Raising a lower bound with dressed operators: 8 electrons in 6 orbitals of NF at 2.65 Å

NF, with its nuclei 2.65 Å apart along z. We keep 8 electrons in 6 atom-centred combinations of ROHF/cc-pVTZ orbitals of the triplet, and freeze the other 8. They are 1 = s(F), 2 = s(N), 3 = p(N→F), 4 = p(F→N), 5 = px(N), 6 = py(N).

Let a_p and b_p remove an up and a down electron from orbital p, and E_pq = a_p†a_q + b_p†b_q. Then H = Σ h_pq E_pq + ½ Σ (pq|rs) (E_pq E_rs − δ_qr E_ps) is defined by these rounded integrals, with h_pq = h_qp and (pq|rs) = (qp|rs) = (rs|pq). Any others are set to zero. That can drop small repulsion integrals. With that and the rounding, this H is only a model of the active space. Energies are in millihartree.
h11 = −4305, h22 = −4067, h33 = −3605, h44 = −3436, h55 = −3638, h66 = −3638, h12 = 4, h13 = 1, h14 = −164, h23 = −120, h24 = 2, h34 = 59
(11|11) = 902, (11|22) = 194, (11|33) = 210, (11|44) = 835, (11|55) = 194, (11|66) = 194, (22|22) = 710, (22|33) = 676, (22|44) = 209, (22|55) = 705, (22|66) = 705, (33|33) = 702, (33|44) = 229, (33|55) = 653, (33|66) = 653, (44|44) = 844, (44|55) = 209, (44|66) = 209, (55|55) = 757, (55|66) = 679, (66|66) = 757
(14|14) = 164, (23|23) = 136, (25|25) = 145, (26|26) = 145, (34|34) = 3, (35|35) = 37, (36|36) = 37, (56|56) = 39
(11|14) = −20, (11|23) = 29, (11|24) = −7, (11|34) = −16, (22|12) = −3, (22|13) = −6, (22|14) = 23, (22|23) = −13, (22|34) = −17, (33|12) = −3, (33|13) = −6, (33|14) = 28, (33|23) = 16, (33|34) = −16, (44|14) = 19, (44|23) = 33, (44|24) = −6, (44|34) = −14, (55|12) = −3, (55|13) = −6, (55|14) = 23, (55|23) = 2, (55|24) = −2, (55|34) = −16, (66|12) = −3, (66|13) = −6, (66|14) = 23, (66|23) = 2, (66|24) = −2, (66|34) = −16
(12|14) = −2, (12|23) = −2, (13|14) = −6, (14|23) = 7, (14|34) = 4, (23|24) = −5, (23|34) = 4, (25|35) = 5, (25|45) = −2, (26|36) = 5, (26|46) = −2, (35|45) = −2, (36|46) = −2

E₀ is the lowest energy of this finite-basis H for 8 electrons with total spin 1. ⟨H⟩ is linear in the moments γ_pq = ⟨E_pq⟩ and Γ(pq|rs) = ⟨E_pq E_rs⟩ − δ_qr γ_ps, the spin-free one- and two-electron reduced density matrices (RDMs). As H is real, we can take the state to be real, with γ_pq = γ_qp and Γ(pq|rs) = Γ(rs|pq) = Γ(qp|sr). Minimizing ⟨H⟩ over all values of the moments that meet a chosen set of necessary conditions is a semidefinite program, and gives a lower bound (the variational 2-RDM method, or bootstrap).

Our operators are the excitations E_pq, the triplet excitations M_pq = √6 b_p†a_q, the singlet pairs S_pq = b_q a_p + b_p a_q, the triplet pairs T_pq = √6 a_q a_p, the hole pairs S† and T†, and c_p = √2 a_p and c†. The square roots only clear fractions. Averaging a state over all directions of its spin leaves γ and Γ unchanged, so we always do so, for trial states too. Then γ and Γ determine the averages of our operators' products, through ⟨a_p†a_q⟩ = γ_pq/2, ⟨a_p†b_r†b_s a_q⟩ = [2Γ(pq|rs) + Γ(ps|rq)]/6 and ⟨a_p†a_r†a_s a_q⟩ = [Γ(pq|rs) − Γ(ps|rq)]/6, and the same with a and b exchanged.

The N-representability conditions that we impose are:
- Sum rules, two for the number of electrons and one for the total spin: Σ γ_pp = 8, Σ_r Γ(pq|rr) = 7γ_pq and Σ Γ(pq|qp) = −20.
- The square O†O has ⟨O†O⟩ ≥ 0 for every real combination O of the operators in a chosen basis, so that their moment matrix ⟨A†B⟩ is positive semidefinite. It has a block for each type of operator, and the constant 1 counts as type E. Complete blocks give the P (S, T), Q (S†, T†) and G (E, M) conditions.

For a cubic operator O, the three-body terms cancel in the anticommutator {O†, O} = O†O + OO†, which we take as its square. So ⟨{O†, O}⟩ ≥ 0 is one more condition on the same moments (Erdahl). Cubic operators in the basis get blocks of their own, with entries ⟨{A†, B}⟩. The blocks Ec and Ma hold the products E_pq c_r (spin 1/2) and M_pq a_r (spin 3/2), and if complete they give the T2 condition. Sc and Ta hold S_pq c_r (spin 1/2) and T_pq a_r (spin 3/2), and give T1. Not all are independent, as S_pq c_r + S_qr c_p + S_rp c_q = 0.

This H is small enough to diagonalize, so we do that first. To make a trial state, we take the main kets of the exact lowest state, and optimize and round their amplitudes. This trial state, which we don't normalize, gives an upper bound. In its kets, pq creates the singlet pair a_p†b_q† + a_q†b_p†, pp creates a_p†b_p†, and a lone p creates a_p†.
ψ = 500|11 22 34 5 6⟩ + 312|11 22 35 4 6⟩ − 156|11 22 56 3 4⟩ + 99|11 22 44 5 6⟩ + 32|11 22 33 5 6⟩ − 24|11 24 33 5 6⟩ + 22|15 22 44 3 6⟩ − 13|11 33 44 5 6⟩ − 8|11 25 33 4 6⟩ + 8|11 26 33 4 5⟩ − 8|14 22 33 5 6⟩ − 8|22 44 56 1 3⟩ − 7|11 23 44 5 6⟩ + 6|22 35 44 1 6⟩ − 4|22 33 44 5 6⟩ − 3|15 22 33 4 6⟩ + 3|16 22 33 4 5⟩
Its energy is U ≈ −19301.275. The orbitals hold 2.00, 2.00, 0.98, 1.03, 1.00 and 1.00 electrons, each rounded separately. By the gap we mean U minus the lower bound, and by a gain or loss a rise or fall of the lower bound. We also use E₀ to judge our progress and decide when to stop.

We start with every linear and quadratic operator in the basis. The bound is then −19303.781.

The solver's cost grows with the size of the moment matrix, so here we add dressed operators: fixed combinations of up to 5 terms, each of which takes only one row. To find candidates, we take the matrix that each cubic block would have if it were complete, as 1 − θ times its value at the minimizer plus θ times its value in ψ. We search it for small submatrices with a negative eigenvalue, and round the lowest eigenvectors of the most promising. There are three ways to use each: imposing only its own square, adding it to the basis as one operator, so that it can mix with the others in its block, and adding each of its terms separately. Each way includes the one before. At each step we try each candidate as one operator, and keep the one that gains most. Afterwards we compare the three ways for the winner and a random sample of the others. Choices are made before rounding, and ties or very near ties are broken arbitrarily. Gains, losses and computed bounds follow from the rounded gaps, so a very small gain or loss shows as zero. Moments, matrix entries, weights and other diagnostics are each rounded from unrounded values, so they can disagree in the last digits, or show as zero when small. Numbers are computed in floating point unless they are called proved. Proved bounds are rounded outwards, and the windows between them come from the printed numbers. By the minimizer we mean the optimal moments, taken near their analytic centre if they aren't unique.

The dual solution is a certificate: it writes ⟨H⟩ as the bound plus nonnegative terms, such as weighted squares. A term's slack is its value in ψ, so the slacks add up to the gap and show where the bound, or ψ, falls short. In a tight certificate, an operator's square can therefore have a large weight only if the operator nearly annihilates ψ. A certificate's split into squares isn't unique, so squares that we quote in different places can come from different splits. If a square averages to −v at the minimizer, forcing it up to zero should raise the bound by about kv²/2, where k is its stiffness. A new operator often gains more than that, since it allows other squares too. One extra solve gives the stiffness of every square: 1/k = gᵀ(∇²Φ)⁻¹g, where g is the gradient of that average with respect to the independent moments, and Φ = −μ Σ log det is the interior-point solver's barrier, summed over the blocks and scalar inequalities, at the central path's point with μ = gap/200.

Step 1. The gap is 2.506. We try 7 candidates, and show 4.
Slack in each block or other part of the certificate, leaving out any that rounds to zero: E 0.62, M 1.40, S 0.18, S† 0.23, T† 0.08.
Terms with most slack, taking at most one from each block: the square of M24 − 0.22 M22 − 0.18 M43 − 0.18 M13 + … with weight 72 has 1.3.
The minimizer has Γ(34|43) = 0.90 (0.40 in ψ; coefficient 3 in ⟨H⟩, counting every term with this moment), Γ(45|54) = −0.02 (0.25 in ψ; coefficient 0 in ⟨H⟩), γ55 = 1.00, Γ(33|44) = 0.97, Γ(33|55) = 0.97, Γ(35|53) = −0.95 and Γ(44|55) = 1.04. For O = E53c4 − 0.4 E54c3,
⟨{O†, O}⟩ = [2γ55 + Γ(33|44) + 2Γ(35|53) − Γ(44|55)] + 0.16[2γ55 + Γ(33|44) − Γ(33|55) + 2Γ(45|54)] − 0.8[Γ(34|43) − γ55 − Γ(35|53) − Γ(45|54)] = 0.03 + 0.31 − 0.70 = −0.36, against 0.31 in ψ.
θ | O | ⟨{O†, O}⟩ | in ψ | k | kv²/2 | gain from its square | as one operator | as separate terms
0 | E53c4 − 0.4 E54c3 | −0.36 | 0.31 | 4.6 | 0.30 | 0.249 | 0.249 | 0.745
0 | M33a4 + 0.4 M54a5 | −0.32 | 0.60 | 15 | 0.77 | 0.368 | 0.368 | 0.371
0 | S35c4 − 0.4 S45c3 | −0.36 | 0.31 | 4.6 | 0.30 | 0.251 | 0.251 | 0.757
0.7 | S35c4 − 0.1 S45c3 | −0.13 | 0.011 | 160 | 1.4 | 0.752 | 0.752 | 0.757
We keep S35c4 − 0.1 S45c3.

Step 2. The gap is 1.754. We try 7 candidates, and show 4.
Slack by part: E 0.59, M 0.33, S 0.26, S† 0.47, T† 0.01, Sc 0.09.
Terms with most slack: the square of E63 + 0.47 E26 − 0.28 E36 − 0.2 E16 + … with weight 16 has 0.40; the square of M24 − 0.26 M22 − 0.11 M11 + 0.09 M34 + … with weight 59 has 0.29.
The minimizer has Γ(46|64) = −0.31 (0.25 in ψ; coefficient 0 in ⟨H⟩), Γ(34|43) = 0.72 (0.40 in ψ; coefficient 3 in ⟨H⟩), γ33 = 0.974, γ44 = 1.035, γ66 = 1.000, Γ(33|44) = 0.97, Γ(33|66) = 0.973, Γ(36|63) = −0.950 and Γ(44|66) = 1.03. For O = S36c4 + 0.3 S34c6,
⟨{O†, O}⟩ = [4 − 2γ33 − 2γ44 − 2γ66 + Γ(33|44) + 2Γ(33|66) + 2Γ(36|63) + Γ(44|66)] + 0.09[4 − 2γ33 − 2γ44 − 2γ66 + 2Γ(33|44) + Γ(33|66) + 2Γ(34|43) + Γ(44|66)] + 0.6[γ33 + γ44 + γ66 + Γ(46|64) − 2 − Γ(33|44) − Γ(33|66) − Γ(34|43) − Γ(36|63)] = 0.03 + 0.30 − 0.61 = −0.28, against 0.18 in ψ.
θ | O | ⟨{O†, O}⟩ | in ψ | k | kv²/2 | gain from its square | as one operator | as separate terms
0 | E63c4 − 0.5 E64c3 | −0.61 | 0.52 | 3.0 | 0.56 | 0.301 | 0.301 | 0.766
0.7 | S36c4 − 0.2 S46c3 | −0.30 | 0.063 | 31 | 1.4 | 0.634 | 0.634 | 0.781
0 | S36c4 + 0.3 S34c6 | −0.28 | 0.18 | 19 | 0.74 | 0.367 | 0.367 | 0.781
0 | S46c3 + 0.7 S34c6 | −0.27 | 0.18 | 19 | 0.69 | 0.367 | 0.367 | 0.781
We keep S36c4 − 0.2 S46c3.

Step 3. The gap is 1.120. We try 8 candidates, and show 5.
The minimizer has Γ(46|64) = 0.18 (0.25 in ψ; coefficient 0 in ⟨H⟩) and Γ(34|43) = 0.46 (0.40 in ψ; coefficient 3 in ⟨H⟩). For A = S36c4 and B = S46c3,
⟨{A†, A}⟩ = 4 − 2γ33 − 2γ44 − 2γ66 + Γ(33|44) + 2Γ(33|66) + 2Γ(36|63) + Γ(44|66) = 0.006
⟨{A†, B}⟩ = −2 + γ33 + γ44 + γ66 − Γ(33|66) + Γ(34|43) − Γ(36|63) − Γ(44|66) − Γ(46|64) = 0.25, ⟨{B†, B}⟩ = 4 − 2γ33 − 2γ44 − 2γ66 + Γ(33|44) + Γ(33|66) + 2Γ(44|66) + 2Γ(46|64) = 2.36
So O = A − 0.1B has ⟨{O†, O}⟩ = −0.020, against 0.011 in ψ.
θ | O | ⟨{O†, O}⟩ | in ψ | k | kv²/2 | gain from its square | as one operator | as separate terms
0 | E53c4 − 0.7 E54c4 + 0.6 E53c3 | −0.080 | 0.0068 | 12 | 0.038 | 0.068 | 0.068 | 0.075
0 | M22a4 + 0.06 M23a4 + 0.06 M32a4 + 0.05 M42a4 + 0.03 M52a5 | −0.00094 | 0.0020 | 17000 | 0.008 | 0.011 | 0.011 | 0.014
0 | S35c4 − 0.5 S33c5 + 0.5 S44c5 | −0.11 | 0.016 | 4.4 | 0.027 | 0.039 | 0.057 | 0.107
0 | S36c4 − 0.1 S46c3 | −0.020 | 0.011 | 2900 | 0.58 | 0.138 | 0.147 | 0.147
0 | S36c4 + 0.1 S34c6 | −0.017 | 0.012 | 4600 | 0.66 | 0.127 | 0.147 | 0.147
We keep S36c4 − 0.1 S46c3.

Step 4. The gap is 0.973. We try 8 candidates, and show 5.
Slack by part: E 0.22, M 0.26, S 0.10, S† 0.24, T† 0.01, Sc 0.14.
The minimizer has γ34 = 0.273 (0.259 in ψ; coefficient 118 in ⟨H⟩). For A = S56c3 and B = S56c4,
⟨{A†, A}⟩ = 4 − 2γ33 − 2γ55 − 2γ66 + Γ(33|55) + Γ(33|66) + 2Γ(55|66) + 2Γ(56|65) = 0.001
⟨{A†, B}⟩ = −2γ34 + Γ(34|55) + Γ(34|66) = −0.0065, ⟨{B†, B}⟩ = 4 − 2γ44 − 2γ55 − 2γ66 + Γ(44|55) + Γ(44|66) + 2Γ(55|66) + 2Γ(56|65) = 0.001
So O = A + B has ⟨{O†, O}⟩ = −0.011, against 0 in ψ.
θ | O | ⟨{O†, O}⟩ | in ψ | k | kv²/2 | gain from its square | as one operator | as separate terms
0 | E63c4 − 0.8 E64c4 | −0.048 | 0.022 | 56 | 0.065 | 0.060 | 0.060 | 0.074
0.7 | E63c4 − 0.7 E64c4 + 0.6 E63c3 | −0.10 | 0.007 | 19 | 0.10 | 0.087 | 0.087 | 0.091
0 | M22a4 + 0.06 M23a4 + 0.06 M32a4 + 0.05 M42a4 + 0.03 M52a5 | −0.0010 | 0.0020 | 18000 | 0.009 | 0.011 | 0.011 | 0.014
0 | S36c4 − 0.6 S33c6 + 0.6 S44c6 | −0.17 | 0.025 | 4.8 | 0.069 | 0.065 | 0.091 | 0.092
0 | S56c3 + S56c4 | −0.011 | 0 | 1400 | 0.085 | 0.080 | 0.080 | 0.081
We keep S36c4 − 0.6 S33c6 + 0.6 S44c6.

Step 5. The gap is 0.882. We try 8 candidates, and show 6.
Terms with most slack: the square of M24 − 0.2 M23 − 0.09 M11 − 0.08 M22 + … with weight 63 has 0.23; the square of S22† + 0.32 S55† + 0.32 S66† − 0.31 S23† + … with weight 107 has 0.09; the square of S35c4 − 0.1 S45c3 with weight 6.9 has 0.08.
The minimizer has Γ(24|33) = 0.019 (0.010 in ψ; coefficient 0 in ⟨H⟩) and Γ(24|66) = 0.019 (0.012 in ψ; coefficient −4 in ⟨H⟩). For A = S36c4, B = S36c2, C = S26c4 and D = S46c3,
⟨{A†, A}⟩ = 4 − 2γ33 − 2γ44 − 2γ66 + Γ(33|44) + 2Γ(33|66) + 2Γ(36|63) + Γ(44|66) = 0.0077
⟨{A†, B}⟩ = −2γ24 + Γ(24|33) + Γ(24|66) = −0.0007, ⟨{B†, B}⟩ = 4 − 2γ22 − 2γ33 − 2γ66 + Γ(22|33) + Γ(22|66) + 2Γ(33|66) + 2Γ(36|63) = 0.011
⟨{A†, C}⟩ = −2γ23 + Γ(23|44) + 2Γ(23|66) + 2Γ(26|63) = 0.042, ⟨{B†, C}⟩ = γ34 + Γ(23|42) − Γ(34|66) − Γ(36|64) = −0.071, ⟨{C†, C}⟩ = 4 − 2γ22 − 2γ44 − 2γ66 + Γ(22|44) + 2Γ(22|66) + 2Γ(26|62) + Γ(44|66) = 1.02
⟨{A†, D}⟩ = −2 + γ33 + γ44 + γ66 − Γ(33|66) + Γ(34|43) − Γ(36|63) − Γ(44|66) − Γ(46|64) = 0.138, ⟨{B†, D}⟩ = γ24 + Γ(23|34) − Γ(24|66) − Γ(26|64) = −0.025, ⟨{C†, D}⟩ = γ23 − Γ(23|66) + Γ(24|43) − Γ(26|63) = −0.06, ⟨{D†, D}⟩ = 4 − 2γ33 − 2γ44 − 2γ66 + Γ(33|44) + Γ(33|66) + 2Γ(44|66) + 2Γ(46|64) = 2.50
So O = A − 0.4B − 0.07C − 0.06D has ⟨{O†, O}⟩ = −0.0041, against 0.0026 in ψ.
θ | O | ⟨{O†, O}⟩ | in ψ | k | kv²/2 | gain from its square | as one operator | as separate terms
0 | E53c4 − 0.7 E54c4 + 0.6 E53c3 | −0.070 | 0.0068 | 12 | 0.029 | 0.052 | 0.052 | 0.058
0 | M22a4 + 0.06 M23a4 + 0.06 M32a4 + 0.05 M42a4 + 0.03 M52a5 | −0.00092 | 0.0020 | 19000 | 0.008 | 0.009 | 0.009 | 0.013
0 | S35c4 − 0.5 S33c5 + 0.5 S44c5 | −0.10 | 0.016 | 4.5 | 0.023 | 0.030 | 0.047 | 0.101
0 | S56c3 + S56c4 | −0.0094 | 0 | 1400 | 0.062 | 0.074 | 0.074 | 0.074
0 | S36c4 − 0.4 S36c2 − 0.1 S26c4 − 0.06 S46c3 + 0.05 S26c3 | −0.0061 | 0.0024 | 4900 | 0.091 | 0.061 | 0.078 | 0.079
0 | S36c4 − 0.4 S36c2 − 0.07 S26c4 − 0.06 S46c3 | −0.0041 | 0.0026 | 7200 | 0.061 | 0.045 | 0.056 | 0.056
We keep S36c4 − 0.4 S36c2 − 0.1 S26c4 − 0.06 S46c3 + 0.05 S26c3.

Step 6. The gap is 0.804. We try 8 candidates, and show 5.
The off-diagonal moments that lower the minimizer's energy most, relative to ψ, are Γ(23|23) = −0.013 (−0.007 in ψ; coefficient 136 in ⟨H⟩), Γ(22|34) = 0.541 (0.519 in ψ; coefficient −34 in ⟨H⟩), Γ(11|34) = 0.540 (0.519 in ψ; coefficient −32 in ⟨H⟩) and Γ(14|41) = −1.029 (−1.026 in ψ; coefficient 164 in ⟨H⟩).
For A = E25c2 and B = E22c5,
⟨{A†, A}⟩ = 2γ22 − Γ(22|22) + Γ(22|55) + 2Γ(25|52) = 1.9916
⟨{A†, B}⟩ = −γ22 − Γ(22|22) = −3.9863, ⟨{B†, B}⟩ = 2γ22 + 2Γ(22|22) = 7.9726
So O = A + 0.5B has ⟨{O†, O}⟩ = −0.0016, against 0.0015 in ψ.
θ | O | ⟨{O†, O}⟩ | in ψ | k | kv²/2 | gain from its square | as one operator | as separate terms
0 | E53c4 − 0.7 E54c4 + 0.6 E53c3 | −0.069 | 0.0068 | 12 | 0.029 | 0.052 | 0.052 | 0.058
0.7 | E53c4 + 0.6 E53c3 − 0.6 E54c4 | −0.064 | 0.0058 | 14 | 0.029 | 0.054 | 0.054 | 0.058
0 | E25c2 + 0.5 E22c5 | −0.0016 | 0.0015 | 18000 | 0.023 | 0.013 | 0.013 | 0.013
0 | S56c4 + 0.9 S56c3 | −0.0074 | 0 | 2300 | 0.063 | 0.068 | 0.068 | 0.069
0 | S44c3 + 0.9 S33c4 − 0.1 S14c3 + 0.1 S34c2 + 0.05 S22c4 | −0.025 | 0.012 | 160 | 0.050 | 0.044 | 0.044 | 0.058
We keep S56c4 + 0.9 S56c3.

Step 7. The gap is 0.736. We try 7 candidates, and show 5.
For A = E25c2 and B = E22c5,
⟨{A†, A}⟩ = 2γ22 − Γ(22|22) + Γ(22|55) + 2Γ(25|52) = 1.9922
⟨{A†, B}⟩ = −γ22 − Γ(22|22) = −3.9869, ⟨{B†, B}⟩ = 2γ22 + 2Γ(22|22) = 7.9738
So O = A + 0.5B has ⟨{O†, O}⟩ = −0.0013, against 0.0015 in ψ.
θ | O | ⟨{O†, O}⟩ | in ψ | k | kv²/2 | gain from its square | as one operator | as separate terms
0.7 | E53c4 + 0.6 E53c3 − 0.6 E54c4 | −0.065 | 0.0058 | 14 | 0.030 | 0.051 | 0.051 | 0.055
0 | E25c2 + 0.5 E22c5 | −0.0013 | 0.0015 | 20000 | 0.017 | 0.011 | 0.011 | 0.011
0 | M22a4 + 0.06 M23a4 + 0.06 M32a4 + 0.05 M42a4 + 0.02 M52a5 | −0.00069 | 0.0016 | 29000 | 0.007 | 0.009 | 0.009 | 0.012
0 | S35c4 − 0.5 S33c5 + 0.5 S44c5 | −0.10 | 0.016 | 4.3 | 0.022 | 0.024 | 0.039 | 0.095
0.7 | S35c4 − 0.4 S33c5 + 0.4 S44c5 | −0.085 | 0.010 | 7.1 | 0.026 | 0.040 | 0.051 | 0.095
We keep E53c4 + 0.6 E53c3 − 0.6 E54c4.

Step 8. The gap is 0.685. We try 7 candidates, and show 4.
The minimizer has Γ(45|54) = 0.222 (0.248 in ψ; coefficient 0 in ⟨H⟩). For A = S35c4 and B = S45c3,
⟨{A†, A}⟩ = 4 − 2γ33 − 2γ44 − 2γ55 + Γ(33|44) + 2Γ(33|55) + 2Γ(35|53) + Γ(44|55) = 0.0064
⟨{A†, B}⟩ = −2 + γ33 + γ44 + γ55 − Γ(33|55) + Γ(34|43) − Γ(35|53) − Γ(44|55) − Γ(45|54) = 0.154, ⟨{B†, B}⟩ = 4 − 2γ33 − 2γ44 − 2γ55 + Γ(33|44) + Γ(33|55) + 2Γ(44|55) + 2Γ(45|54) = 2.44
So O = A − 0.06B has ⟨{O†, O}⟩ = −0.0033, against 0.0047 in ψ.
θ | O | ⟨{O†, O}⟩ | in ψ | k | kv²/2 | gain from its square | as one operator | as separate terms
0 | E36c6 − 0.9 E46c6 | −0.0062 | 0 | 120 | 0.002 | 0.005 | 0.005 | 0.006
0 | S66c4 + 0.9 S66c3 | −0.019 | 0 | 7.6 | 0.001 | 0.004 | 0.004 | 0.004
0 | S35c4 − 0.06 S45c3 − 0.04 S25c4 | −0.0052 | 0.0026 | 14000 | 0.19 | 0.056 | 0.068 | 0.070
0 | S35c4 − 0.06 S45c3 | −0.0033 | 0.0047 | 15000 | 0.082 | 0.035 | 0.040 | 0.040
We keep S35c4 − 0.06 S45c3 − 0.04 S25c4.

Step 9. The gap is 0.617. We try 6 candidates.
Slack by part: E 0.08, M 0.25, S 0.01, S† 0.20, T† 0.01, Ec 0.01, Sc 0.06.
Terms with most slack: the square of M24 − 0.28 M23 + 0.07 M34 + 0.06 M44 + … with weight 69 has 0.22; the square of S25† + 0.04 S35† + … with weight 146 has 0.07.
The minimizer has γ34 = 0.267 (0.259 in ψ; coefficient 118 in ⟨H⟩). For A = S66c4, B = S66c3, C = S33c4 and D = S44c3,
⟨{A†, A}⟩ = 8 − 4γ44 − 8γ66 + 4Γ(44|66) + 4Γ(66|66) = 0.001
⟨{A†, B}⟩ = −4γ34 + 4Γ(34|66) = −0.0099, ⟨{B†, B}⟩ = 8 − 4γ33 − 8γ66 + 4Γ(33|66) + 4Γ(66|66) = 0.003
⟨{A†, C}⟩ = 4Γ(36|36) = 0.000, ⟨{B†, C}⟩ = −4Γ(36|46) = −0.004, ⟨{C†, C}⟩ = 8 − 8γ33 − 4γ44 + 4Γ(33|33) + 4Γ(33|44) = 0.02
⟨{A†, D}⟩ = −4Γ(36|46) = −0.004, ⟨{B†, D}⟩ = 4Γ(46|46) = 0.000, ⟨{C†, D}⟩ = 4γ34 − 4Γ(33|34) − 4Γ(34|44) = −0.01, ⟨{D†, D}⟩ = 8 − 4γ33 − 8γ44 + 4Γ(33|44) + 4Γ(44|44) = 0.02
So O = A + 0.9B + 0.2C + 0.2D has ⟨{O†, O}⟩ = −0.017, against 0.0013 in ψ.
θ | O | ⟨{O†, O}⟩ | in ψ | k | kv²/2 | gain from its square | as one operator | as separate terms
0 | E25c2 + 0.5 E22c5 | −0.0011 | 0.0015 | 19000 | 0.011 | 0.007 | 0.007 | 0.007
0 | E36c6 − 0.9 E46c6 | −0.0045 | 0 | 33 | <0.001 | 0.000 | 0.000 | 0.000
0 | E53c4 − 0.4 E54c4 + 0.3 E53c3 − 0.04 E52c2 − 0.04 E52c4 | −0.0035 | 0.0027 | 1900 | 0.012 | 0.008 | 0.008 | 0.009
0 | M22a4 + 0.06 M23a4 + 0.05 M32a4 + 0.05 M42a4 + 0.02 M52a5 | −0.00077 | 0.0016 | 31000 | 0.009 | 0.009 | 0.009 | 0.014
0 | S66c4 + 0.9 S66c3 | −0.014 | 0 | 2.1 | <0.001 | 0.000 | 0.000 | 0.000
0 | S66c4 + 0.9 S66c3 + 0.2 S33c4 + 0.2 S44c3 | −0.017 | 0.0013 | 2.1 | <0.001 | 0.000 | 0.000 | 0.000
We keep M22a4 + 0.06 M23a4 + 0.05 M32a4 + 0.05 M42a4 + 0.02 M52a5.

Step 10. The gap is 0.608. We try 6 candidates, and show 5.
The minimizer has Γ(23|24) = 0.041 (0.026 in ψ; coefficient −10 in ⟨H⟩). For A = E53c4, B = E52c2, C = E52c4 and D = E54c3,
⟨{A†, A}⟩ = 2γ55 + Γ(33|44) + 2Γ(35|53) − Γ(44|55) = 0.0051
⟨{A†, B}⟩ = Γ(23|24) = 0.041, ⟨{B†, B}⟩ = γ55 + Γ(22|22) − Γ(22|55) = 1.00
⟨{A†, C}⟩ = Γ(23|44) + 2Γ(25|53) = 0.040, ⟨{B†, C}⟩ = Γ(22|24) − Γ(24|55) − Γ(25|54) = 0.01, ⟨{C†, C}⟩ = 2γ55 + Γ(22|44) + 2Γ(25|52) − Γ(44|55) = 1.02
⟨{A†, D}⟩ = −γ55 + Γ(34|43) − Γ(35|53) − Γ(45|54) = 0.103, ⟨{B†, D}⟩ = Γ(23|24) = 0.04, ⟨{C†, D}⟩ = Γ(24|43) − Γ(25|53) = −0.06, ⟨{D†, D}⟩ = 2γ55 + Γ(33|44) − Γ(33|55) + 2Γ(45|54) = 2.51
So O = A − 0.04B − 0.04C − 0.04D has ⟨{O†, O}⟩ = −0.0024, against 0.0020 in ψ.
θ | O | ⟨{O†, O}⟩ | in ψ | k | kv²/2 | gain from its square | as one operator | as separate terms
0 | E36c6 − 0.9 E46c6 | −0.0044 | 0 | 34 | <0.001 | 0.001 | 0.001 | 0.001
0 | E53c4 − 0.05 E52c4 − 0.04 E52c2 − 0.04 E54c3 + 0.03 E52c3 | −0.0033 | 0.0015 | 4500 | 0.025 | 0.026 | 0.034 | 0.045
0 | E53c4 − 0.04 E52c2 − 0.04 E52c4 − 0.04 E54c3 | −0.0024 | 0.0020 | 4600 | 0.013 | 0.014 | 0.023 | 0.032
0 | M22a4 + 0.05 M23a4 + 0.05 M32a4 + 0.04 M42a4 + 0.02 M62a6 | −0.00020 | 0.0011 | 40000 | 0.001 | 0.001 | 0.019 | 0.037
0 | S44c3 + 0.8 S33c4 − 0.1 S14c3 + 0.06 S34c2 + 0.05 S22c4 | −0.014 | 0.0067 | 160 | 0.016 | 0.009 | 0.009 | 0.012
We keep E53c4 − 0.05 E52c4 − 0.04 E52c2 − 0.04 E54c3 + 0.03 E52c3.

Step 11. The gap is 0.574. We try 8 candidates, and show 5.
The minimizer has γ34 = 0.270 (0.259 in ψ; coefficient 118 in ⟨H⟩). For A = E36c6 and B = E46c6,
⟨{A†, A}⟩ = γ33 − Γ(33|66) + Γ(66|66) = −0.0004
⟨{A†, B}⟩ = γ34 − Γ(34|66) = 0.0020, ⟨{B†, B}⟩ = γ44 − Γ(44|66) + Γ(66|66) = 0.0000
So O = A − 0.9B has ⟨{O†, O}⟩ = −0.0040, against 0 in ψ.
θ | O | ⟨{O†, O}⟩ | in ψ | k | kv²/2 | gain from its square | as one operator | as separate terms
0 | E25c2 + 0.5 E22c5 | −0.0011 | 0.0015 | 34000 | 0.021 | 0.023 | 0.023 | 0.023
0 | E36c6 − 0.9 E46c6 | −0.0040 | 0 | 30 | <0.001 | 0.001 | 0.001 | 0.004
0 | M22a4 + 0.05 M23a4 + 0.05 M32a4 + 0.045 M42a4 + 0.02 M62a6 | −0.00040 | 0.0013 | 43000 | 0.003 | 0.005 | 0.023 | 0.043
0.7 | S66c4 + 0.9 S66c3 + 0.1 S44c3 | −0.010 | 0.0001 | 1.9 | <0.001 | 0.000 | 0.000 | 0.000
0 | S35c4 + 0.6 S66c5 − 0.07 S45c3 − 0.04 S25c4 + 0.02 S22c5 | −0.0035 | 0.0032 | 1900 | 0.012 | 0.010 | 0.011 | 0.012
We keep E25c2 + 0.5 E22c5. To see why E25c2 and E22c5 go together, note that E25c2|11 22 34 5 6⟩ = −0.5 E22c5|11 22 34 5 6⟩. So this ket of ψ is annihilated by E25c2 + 0.5 E22c5. Its square averages to 0.002 in ψ, against 2.0 for E25c2 alone.

Step 12. The gap is 0.551. We try 9 candidates, and show 5.
The minimizer has γ34 = 0.269 (0.259 in ψ; coefficient 118 in ⟨H⟩). For A = E36c6 and B = E46c6,
⟨{A†, A}⟩ = γ33 − Γ(33|66) + Γ(66|66) = −0.0002
⟨{A†, B}⟩ = γ34 − Γ(34|66) = 0.0012, ⟨{B†, B}⟩ = γ44 − Γ(44|66) + Γ(66|66) = 0.0001
So O = A − 0.9B has ⟨{O†, O}⟩ = −0.0023, against 0 in ψ.
θ | O | ⟨{O†, O}⟩ | in ψ | k | kv²/2 | gain from its square | as one operator | as separate terms
0 | E36c6 − 0.9 E46c6 | −0.0023 | 0 | 23 | <0.001 | 0.000 | 0.000 | 0.000
0 | M22a4 + 0.06 M23a4 + 0.06 M32a4 + 0.05 M42a4 + 0.02 M62a6 | −0.00041 | 0.0016 | 37000 | 0.003 | 0.004 | 0.016 | 0.032
0 | S33c4 + 0.6 S55c3 + 0.4 S44c3 − 0.1 S23c4 + 0.04 S22c3 | −0.0078 | 0.0055 | 350 | 0.011 | 0.008 | 0.008 | 0.009
0.7 | S55c4 + 0.9 S55c3 − 0.8 S55c2 | −0.0080 | 0 | 1.2 | <0.001 | 0.000 | 0.000 | 0.001
0.7 | S55c3 + S55c4 | −0.0053 | 0 | 1.2 | <0.001 | 0.000 | 0.000 | 0.000
We keep M22a4 + 0.06 M23a4 + 0.06 M32a4 + 0.05 M42a4 + 0.02 M62a6.

Step 13. The gap is 0.535. We try 6 candidates, and show 4.
For A = S55c2 and B = S66c2,
⟨{A†, A}⟩ = 8 − 4γ22 − 8γ55 + 4Γ(22|55) + 4Γ(55|55) = −0.0017
⟨{A†, B}⟩ = 4Γ(56|56) = 0.0005, ⟨{B†, B}⟩ = 8 − 4γ22 − 8γ66 + 4Γ(22|66) + 4Γ(66|66) = −0.001
So O = A − 0.6B has ⟨{O†, O}⟩ = −0.0027, against 0 in ψ.
θ | O | ⟨{O†, O}⟩ | in ψ | k | kv²/2 | gain from its square | as one operator | as separate terms
0 | E36c6 − 0.9 E46c6 | −0.0022 | 0 | 24 | <0.001 | 0.000 | 0.000 | 0.001
0 | E53c4 − 0.2 E53c2 − 0.08 E54c3 − 0.07 E52c4 + 0.04 E52c3 | −0.0031 | 0.0037 | 1700 | 0.008 | 0.005 | 0.012 | 0.014
0 | S55c2 − 0.6 S66c2 | −0.0027 | 0 | 1100 | 0.004 | 0.004 | 0.004 | 0.007
0 | S55c4 + 0.9 S55c3 | −0.0075 | 0 | 1.5 | <0.001 | 0.000 | 0.000 | 0.000
We keep E53c4 − 0.2 E53c2 − 0.08 E54c3 − 0.07 E52c4 + 0.04 E52c3.

Step 14. The gap is 0.523. We try 7 candidates, and show 5.
For A = E36c6 and B = E35c5,
⟨{A†, A}⟩ = γ33 − Γ(33|66) + Γ(66|66) = −0.00019
⟨{A†, B}⟩ = Γ(56|56) = 0.00016, ⟨{B†, B}⟩ = γ33 − Γ(33|55) + Γ(55|55) = 0.0001
So O = A − 0.5B has ⟨{O†, O}⟩ = −0.00033, against 0 in ψ.
θ | O | ⟨{O†, O}⟩ | in ψ | k | kv²/2 | gain from its square | as one operator | as separate terms
0 | E36c6 − 0.9 E46c6 | −0.0017 | 0 | 29 | <0.001 | 0.000 | 0.000 | 0.003
0 | E35c5 − E45c5 − 0.3 E36c6 + 0.3 E46c6 | −0.0032 | 0 | 28 | <0.001 | 0.000 | 0.000 | 0.011
0 | E36c6 − 0.5 E35c5 | −0.00033 | 0 | 12000 | 0.001 | 0.001 | 0.001 | 0.002
0 | S44c3 + 0.7 S33c4 − 0.1 S14c3 + 0.06 S34c2 + 0.04 S22c4 | −0.011 | 0.0047 | 160 | 0.010 | 0.005 | 0.005 | 0.007
0 | S66c2 − 0.7 S55c2 | −0.0031 | 0 | 1400 | 0.007 | 0.007 | 0.007 | 0.008
We keep S66c2 − 0.7 S55c2.

Step 15. The gap is 0.516. We try 9 candidates, and show 5.
The minimizer has Γ(35|45) = 0.0017 (0.0000 in ψ; coefficient −4 in ⟨H⟩). For A = S44c3, B = S55c4, C = S14c3 and D = S22c4,
⟨{A†, A}⟩ = 8 − 4γ33 − 8γ44 + 4Γ(33|44) + 4Γ(44|44) = 0.0147
⟨{A†, B}⟩ = −4Γ(35|45) = −0.0069, ⟨{B†, B}⟩ = 8 − 4γ44 − 8γ55 + 4Γ(44|55) + 4Γ(55|55) = 0.0028
⟨{A†, C}⟩ = −4γ14 + 2Γ(14|33) + 4Γ(14|44) = 0.083, ⟨{B†, C}⟩ = −2Γ(15|35) = 0, ⟨{C†, C}⟩ = 4 − 2γ11 − 2γ33 − 2γ44 + Γ(11|33) + 2Γ(11|44) + 2Γ(14|41) + Γ(33|44) = 0.97
⟨{A†, D}⟩ = −4Γ(23|24) = −0.148, ⟨{B†, D}⟩ = 4Γ(25|25) = 0, ⟨{C†, D}⟩ = −2Γ(12|32) = 0.00, ⟨{D†, D}⟩ = 8 − 8γ22 − 4γ44 + 4Γ(22|22) + 4Γ(22|44) = 4.10
So O = A + B − 0.1C + 0.04D has ⟨{O†, O}⟩ = −0.0085, against 0.0039 in ψ.
θ | O | ⟨{O†, O}⟩ | in ψ | k | kv²/2 | gain from its square | as one operator | as separate terms
0 | E36c6 − 0.8 E46c6 | −0.00086 | 0 | 29 | <0.001 | 0.000 | 0.000 | 0.001
0 | E35c5 + 0.74 E55c4 − 0.37 E11c4 | −0.0033 | 0.00063 | 580 | 0.003 | 0.003 | 0.003 | 0.003
0.7 | S55c3 + 0.8 S33c4 − 0.08 S23c4 − 0.03 S13c4 + 0.02 S22c3 | −0.0084 | 0.00093 | 86 | 0.003 | 0.003 | 0.004 | 0.005
0.7 | S55c3 + 0.7 S33c4 − 0.06 S23c4 + 0.02 S22c3 | −0.0068 | 0.0013 | 100 | 0.002 | 0.002 | 0.004 | 0.004
0 | S44c3 + S55c4 − 0.1 S14c3 + 0.04 S22c4 | −0.0085 | 0.0039 | 65 | 0.002 | 0.002 | 0.002 | 0.002
We keep S55c3 + 0.8 S33c4 − 0.08 S23c4 − 0.03 S13c4 + 0.02 S22c3. Note that S33c4|11 24 33 5 6⟩ = −2 S23c4|11 22 34 5 6⟩. These kets have amplitudes −24 and 500 in ψ, so they cancel in S33c4 − 0.096 S23c4. Its square averages to 0.0049 in ψ, against 0.014 for S33c4 alone.

With 15 dressed operators, the bound is −19301.787 and the gap is 0.512. We stop here to keep the program small. The operators' squares alone would leave a gap of 0.578, and their separate terms (35 operators) would leave 0.491.
For comparison, a greedy search with up to 15 plain operators, which also adds many operators at once and prunes them, picks these, with the gap after each: S34c5 and S35c4 → 1.749; S34c6 and S36c4 → 0.963; S44c5 → 0.879; S44c6 → 0.790; S25c4 → 0.756; S26c4 → 0.726; S22c5 → 0.696; S22c6 → 0.668; S25c3 → 0.645; S26c3 → 0.624; S56c2 → 0.613. It takes two more steps, to a gap of 0.598 with 15 operators added in all, but we undo them because they gain less per operator than this search's threshold for a last step, about 1.4% of the gap. For the dressed operators the threshold was 0.5%, so the comparison isn't on equal terms.

Completing every cubic block would leave a gap of 0.033.

The sum-of-squares certificate for the conditions that we chose, rounded to rational numbers and verified in exact arithmetic, proves E₀ ≥ −19301.787. These are some of its main squares:
weight | operator | slack
241 | E12 − 0.54 E44 − 0.35 E11 + 1.53 + … | 0.02
172 | E14 + 0.79 E44 + 0.31 E22 − 2.12 + … | 0.04
163 | S44† + 0.21 S24† + 0.11 S34† + 0.04 S13† + … | 0.0001
121 | S22† + 0.3 S55† + 0.3 S66† + 0.28 S33† + … | 0.04
22 | E44 + 0.42 E11 + 0.33 E22 − 2.27 + … | 0.004
17 | S36c4 − 0.29 S36c2 − 0.07 S26c4 − 0.04 S46c3 + … | 0.02
Since S24† puts an electron into the nearly full s(N), it nearly annihilates ψ, and its square averages to only 0.0030 there.
Since S22† puts an electron into the nearly full s(N), it nearly annihilates ψ, and its square averages to only 0.0020 there.

With the trial state, we have proved −19301.787 ≤ E₀ ≤ −19301.274, a window of 0.513. Our earlier diagonalization gave E₀ ≈ −19301.300, so the lower bound is off by 0.487 and the upper by 0.026.